Fermions at fillings 1/7, 1/3 and 1/2 of the n = 1 Landau level, with dipolar repulsion

Spin-polarized fermions on the infinite plane are confined to the n = 1 Landau level, with ν particles per flux quantum. Lengths are in magnetic lengths. Parallel dipoles stand side by side in a frozen Gaussian transverse state with oscillator length 0.4. The net contact term is tuned to zero, and the rest falls as 1/r³. The pair potential is v(r) = (4/√π) ∫₀^∞ s² exp(−s²r²) ds/(1 + 0.32s²)^(3/2). The level's form factor is F = 1 − (1/2)x, with x = k². We bound ε, the least interaction energy per particle less the uniform mean field, in this projected model.

Bounds are rounded outwards: lower ones and their terms down, and upper ones (the trial states' energies) up. Gaps and percentages come from the printed numbers.

The guiding centres Rⱼ have a structure factor s = ⟨|Σⱼ exp(ik·Rⱼ)|²⟩/N ≥ 0, averaged over angles and without the mean density's peak. Write x = k² and [f] = ∫s f exp(−x/2) dx. A particle has on average aₘ = 2ν − 2(−1)ᵐ + [Lₘ] ≥ 0 partners of relative angular momentum m, with Laguerre's Lₘ(x). The statistics make aₘ = 0 for even m. With U = (1 − (1/2)x)² v̂/(4π), ε = ε₀ + [U]/2, where ε₀ = −½∫U exp(−x/2) dx = −0.435962, rounded down. Since s ≥ 0, any W ≤ U has [W] ≤ [U]. A certificate is a W whose moment the constraints bound from below. Interval arithmetic proves each inequality for all x > 0.

Those are the pair constraints. For three-fermion operators O, ⟨O†O + OO†⟩ ≥ 0 gives matrix conditions on the same unknowns. T2 is for a pair with odd m and a hole with angular momentum j about it, up to some m + j. Its diagonal is aₘ/4 + [ψ] ≥ 1, where ψ = 2(i!/(i + l)!) xˡ Lᵢ⁽ˡ⁾(x)² exp(−x/2), i = min(m, j) and l = |m − j|. T1 is for three particles, up to some total angular momentum, and starts with 3a₁ + a₃ ≥ 16 − 16/(3ν).

ν = 1/7.
W = 0.263L₀ + 0.06L₁ + 0.197L₂ + 0.037L₃ = 0.557 − 0.565x + 0.308x²/2 − 0.037x³/6 ≤ U

x | 0.5 | 1 | 1.5 | 2 | 4 | 7.3 | 10 | 15
U | 0.4001 | 0.1560 | 0.0354 | 0 | 0.4139 | 2.244 | 4.365 | 9.179
W | 0.3122 | 0.1398 | 0.0352 | −0.0063 | 0.3663 | 2.240 | 4.140 | 5.920

So [W] = 0.726 − 1.114ν + 0.06a₁ + 0.037a₃, and ε ≥ −0.435962 + 0.283428 = −0.152534.

ν = 1/3. Use T2 for m = 1 and j = 2, with ψ = x(2 − x)² exp(−x/2). The optimum with pair constraints alone violates it, with a₁/4 + [ψ] = 0.767.
W = 0.167L₀ + 0.00975L₁ + 0.154L₂ + 0.015L₃ + 0.039ψ = 0.34575 − 0.36275x + 0.199x²/2 − 0.015x³/6 + 0.039ψ ≤ U

x | 0.5 | 1 | 2.2 | 5.3 | 7 | 11.5 | 15
U | 0.400 | 0.156 | 0.005 | 1.005 | 2.037 | 5.708 | 9.179
W | 0.223 | 0.104 | 0.004 | 1.005 | 2.031 | 5.660 | 8.909

So [W] = 0.6315 − 0.6915ν + 0.015a₃ + 0.039(a₁/4 + [ψ] − 1), and ε ≥ −0.43597 + 0.20050 = −0.23547.

ν = 1/2. Use T2 for m = 1 and j = 2, with ψ = x(2 − x)² exp(−x/2). The optimum with pair constraints alone violates it, with a₁/4 + [ψ] = 0.700.
W = 0.1902L₀ + 0.0311L₁ + 0.1584L₂ + 0.0149L₃ + 0.05ψ = 0.3946 − 0.3926x + 0.2031x²/2 − 0.0149x³/6 + 0.05ψ ≤ U

x | 0.5 | 1 | 1.6 | 4 | 6.4 | 11.4 | 15
U | 0.4001 | 0.1560 | 0.0223 | 0.4139 | 1.644 | 5.615 | 9.179
W | 0.2672 | 0.1314 | 0.0220 | 0.3983 | 1.643 | 5.606 | 9.043

So [W] ≥ 0.29366 + 0.0087a₃ + 0.05(a₁/4 + [ψ] − 1) + 0.0062(3a₁ + a₃ − 16/3), and ε ≥ −0.43597 + 0.14683 = −0.28914.

Upper bounds come from Hartree–Fock states. Uniform occupation gives νε₀, and each density wave adds its direct energy less its exchange. Each crystal starts as named and is iterated towards self-consistency, which changes its pattern where marked.

State | ν = 1/7 | ν = 1/3 | ν = 1/2
uniform occupation | −0.06228 | −0.1453 | −0.2179
stripes | −0.10752 (period 5.3) | −0.1975 (period 4.9) | −0.2596 (period 5)
triangular Wigner crystal | −0.12152 | −0.2003 | −0.2481
triangular crystal of 2-particle bubbles | −0.11450 (relaxed to a honeycomb) | −0.1988 | −0.2603
triangular crystal of 3-particle bubbles | – | −0.1723 | −0.2547

Optimized lower bounds follow, first from the pair constraints up to a given m, and last with one group of them left out.

Constraints | ν = 1/7 | ν = 1/3 | ν = 1/2 | Time
s ≥ 0 alone | −0.43597 | −0.4360 | −0.4360 | –
m ≤ 1 | −0.43597 | −0.4360 | −0.4360 | 0.03 s
m ≤ 3 | −0.15201 | −0.2400 | −0.2993 | 0.04 s
m ≤ 5 | −0.12952 | −0.2398 | −0.2987 | 0.1 s
m ≤ 7 | −0.12536 | −0.2397 | −0.2987 | 0.05 s
m ≤ 11 | −0.12428 | −0.2386 | −0.2978 | 0.08 s
m ≤ 15 | −0.12427 | −0.2381 | −0.2972 | 0.09 s
m ≤ 19 | −0.12424 | −0.2381 | −0.2972 | 0.09 s
pairs and T1 to 15 | −0.12424 | −0.2381 | −0.2823 | 0.2 s
pairs and T2 to 4 | −0.12424 | −0.2334 | −0.2878 | 0.1 s
pairs and T2 to 10 | −0.12424 | −0.2270 | −0.2813 | 0.3 s
pairs and T1 to 15 and T2 to 16 | −0.12417 | −0.2245 | −0.2779 | 1.3 s
m ≤ 19 without the statistics' zeros | −0.12426 | −0.2389 | −0.2990 | –
m ≤ 19 without aₘ ≥ 0 | −0.20098 | −0.2532 | −0.2989 | –

With gaps relative to the best trial state's gain over uniform occupation:
At ν = 1/7, −0.12417 ≤ ε ≤ −0.12152 (4.5%); T1 and T2 close 2.6% of the gap that pairs leave.
At ν = 1/3, −0.2245 ≤ ε ≤ −0.2003 (44%); T1 and T2 close 36% of the gap that pairs leave.
At ν = 1/2, −0.2779 ≤ ε ≤ −0.2603 (42%); T1 and T2 close 52% of the gap that pairs leave.

The first amplitudes at the relaxations' optima are uncertified, and 0 means under 0.0005.

m | 1 | 3 | 5 | 7
pseudopotential Vₘ | 0.122 | 0.0775 | 0.0212 | 0.0103
ν = 1/7: aₘ with pair constraints | 0 | 0 | 0 | 0
with T1 and T2 | 0 | 0 | 0 | 0
in the best trial state | 0 | 0.01 | 0.10 | 0.39
ν = 1/3: aₘ with pair constraints | 0.12 | 0 | 5.09 | 1.22
with T1 and T2 | 0.59 | 0 | 2.95 | 1.66
in the best trial state | 0.28 | 1.40 | 2.08 | 1.51
ν = 1/2: aₘ with pair constraints | 1.49 | 0 | 5.08 | 1.71
with T1 and T2 | 1.53 | 0.85 | 3.22 | 2.02
in the best trial state | 1.46 | 1.64 | 2.28 | 2.47